How small can Md⁶⁰⁺ be?

Md⁶⁰⁺ (niobium-like mendelevium) has 41 electrons and a fixed nucleus, with H = Σᵢ(−½∇ᵢ² − 101/rᵢ) + W (continuum, nonrelativistic, atomic units), where W sums 1/rᵢⱼ over 820 pairs. What do bounds on energies prove about ⟨Σrᵢ⟩, ⟨Σrᵢ²⟩ and ⟨Σ1/rᵢ²⟩ in an exact ground state, of energy E?

Bounds are rounded outwards (lower ones down, upper ones up), as are the two percentages that pin ⟨Σ1/rᵢ²⟩. The gap and percentages come from the printed numbers.

The Hartree–Fock determinant [Kr] 4d⁵ ⁶S gives E ≤ −29175. So for an observable A and any number t, a lower bound L on H + tA gives, in the ground state, t⟨A⟩ ≥ L − E ≥ L + 29175. Smearing the 41 electrons to Gaussians of width s lowers their repulsion, and their difference from a screening charge (charges q shaped like exp(−r²/a²)) has a positive Coulomb energy. Dropping that square gives Onsager's inequality W ≥ Σᵢu(rᵢ) − D, with u(r) = maxₛ[Σq erf(r/√(a² + s²))/r − 1/(√(2π)s)] and D = ΣΣqq′/√(π(a² + a′²)). That leaves independent electrons, whose lowest levels we add up. At t = 0, (q, a) = (1.6, 0.014), (5.6, 0.039), (16.3, 0.099), (17.4, 0.24) gives D ≤ 5289.54 (the unrounded sum of self-energies near 72.9, 321, 1071, 503 and cross terms near 244, 294, 131, 968, 452, 1233). At a few radii, with one term for each Gaussian and the smeared electron's self-energy last, adding the terms as rounded:

r | best s | u(r) | screened charge 101 − ru
0.01 | 0.010 | 94 + 154 + 184 + 82 − 40 = 474 | 96.3
0.02 | 0.013 | 69 + 142 + 182 + 81 − 31 = 443 | 92.1
0.05 | 0.022 | 31.8 + 99.2 + 167.7 + 80.3 − 18.1 = 360.9 | 83.0
0.1 | 0.036 | 16.0 + 55.6 + 133.8 + 76.5 − 11.1 = 270.8 | 73.9
0.2 | 0.067 | 8.0 + 28.0 + 80.0 + 64.7 − 6.0 = 174.7 | 66.1
0.5 | 0.19 | 3.20 + 11.20 + 32.57 + 34.07 − 2.10 = 78.94 | 61.5

Lower bounds on the filled levels of −½∇² − 101/r + u are 1s² −4641.96, 2s² −931.29, 2p⁶ −909.88, 3s² −332.56, 3p⁶ −322.04, 3d¹⁰ −302.29, 4s² −161.69, 4p⁶ −156.71, 4d⁵ −147.69, so E ≥ −24228.13 − 5289.54 ≥ −29518. That gap, 343 or 1.2% of the upper bound's size, gets divided by t, so t can't be small, while a large t distorts the atom.

The virial theorem puts the kinetic energy at T ≤ 29518. Hardy's inequality gives ⟨Σ1/rᵢ²⟩ ≤ 8T ≤ 236144. Filling oscillator shells, 2 × 1.5 + 6 × 2.5 + 12 × 3.5 + 20 × 4.5 + 1 × 5.5 = 155.5, gives ⟨Σrᵢ²⟩ ≥ 155.5²/2T ≥ 0.40. Filling hydrogenic ones gives ⟨Σ1/rᵢ⟩ ≤ 2√((2/2 + 8/8 + 18/18 + 13/32)T) ≤ 635, so ⟨Σrᵢ⟩ ≥ 41²/635 ≥ 2.64. Adding tA to the one-electron potential, and refitting the screening, gives, around the best t:

A | t | L | ⟨A⟩
Σ1/rᵢ² | −0.015 | −30389 | ≤ 80934
Σ1/rᵢ² | −0.03 | −31395 | ≤ 74000
Σ1/rᵢ² | −0.07 | −35188 | ≤ 85900
Σ1/rᵢ² | 0.02 | −28514 | ≥ 33050
Σ1/rᵢ² | 0.05 | −27254 | ≥ 38420
Σ1/rᵢ² | 0.1 | −25592 | ≥ 35830
Σrᵢ | 200 | −28267 | ≥ 4.54
Σrᵢ | 500 | −26521 | ≥ 5.30
Σrᵢ | 1000 | −24006 | ≥ 5.16
Σrᵢ² | 500 | −28826 | ≥ 0.69
Σrᵢ² | 1000 | −28242 | ≥ 0.93
Σrᵢ² | 2000 | −27382 | ≥ 0.89

With the term 1000r², (q, a) = (1.7, 0.014), (5.4, 0.039), (16.5, 0.1), (17.5, 0.19) gives D ≤ 5853.36 and, per electron, the lower bounds 1s² −4619.46, 2s² −907.57, 2p⁶ −886.92, 3s² −294.49, 3p⁶ −285.79, 3d¹⁰ −270.29, 4s² −79.14, 4p⁶ −77.11, 4f⁵ −77.10, so H + tA ≥ −22388.64 − 5853.36 ≥ −28242. Hence ⟨Σrᵢ²⟩ ≥ (−28242 + 29175)/1000 ≥ 0.93. Compared with t = 0, this filling has 5 more in 4f, with 5 fewer in 4d.

With the term 500r, (q, a) = (1.4, 0.013), (5.3, 0.036), (16.5, 0.095), (17.7, 0.19) gives D ≤ 5879.96 and, per electron, the lower bounds 1s² −4608.06, 2s² −879.02, 2p⁶ −861.54, 3s² −246.16, 3p⁶ −239.19, 3d¹⁰ −227.40, 4s² −24.51, 4p⁶ −22.69, 4f⁵ −22.07, so H + tA ≥ −20640.37 − 5879.96 ≥ −26521. Hence ⟨Σrᵢ⟩ ≥ (−26521 + 29175)/500 ≥ 5.30.

The term −0.03/r² lowers the effective l of s states to √(¼ − 0.06) − ½ = −0.064. Then (q, a) = (1.7, 0.013), (5.7, 0.039), (16.3, 0.098), (17.3, 0.24) gives D ≤ 5399.44 and, per electron, the lower bounds 1s² −5347.79, 2s² −1005.19, 2p⁶ −928.59, 3s² −350.04, 3p⁶ −326.11, 3d¹⁰ −303.70, 4s² −167.61, 4p⁶ −158.02, 4d⁵ −148.10, so H + tA ≥ −25995.08 − 5399.44 ≥ −31395. Hence ⟨Σ1/rᵢ²⟩ ≤ (−31395 + 29175)/(−0.03) ≤ 74000.

For comparison, per electron in the determinant's (not canonical) orbitals:

subshell | ⟨1/r²⟩ | ⟨r⟩ | ⟨r²⟩
1s | 20213 | 0.0150 | 0.000299
2s | 2314 | 0.0623 | 0.00454
2p | 773 | 0.0525 | 0.00333
3s | 571 | 0.152 | 0.0261
3p | 191 | 0.143 | 0.0237
3d | 111 | 0.124 | 0.0177
4s | 196 | 0.294 | 0.0971
4p | 65.4 | 0.290 | 0.0946
4d | 37.9 | 0.276 | 0.0869
sum over all 41 | 54064 | 6.58 | 1.60

So ⟨Σ1/rᵢ²⟩, of which 1s supplies 75%, is pinned between 71% and 137% of the determinant's value. The bound on ⟨Σrᵢ⟩ reaches 81% (from T alone, 40%), and that on ⟨Σrᵢ²⟩, of which 4p supplies 35%, reaches 58% (from T alone, 25%). Neither gets an upper bound, since for t < 0 the energy is unbounded below.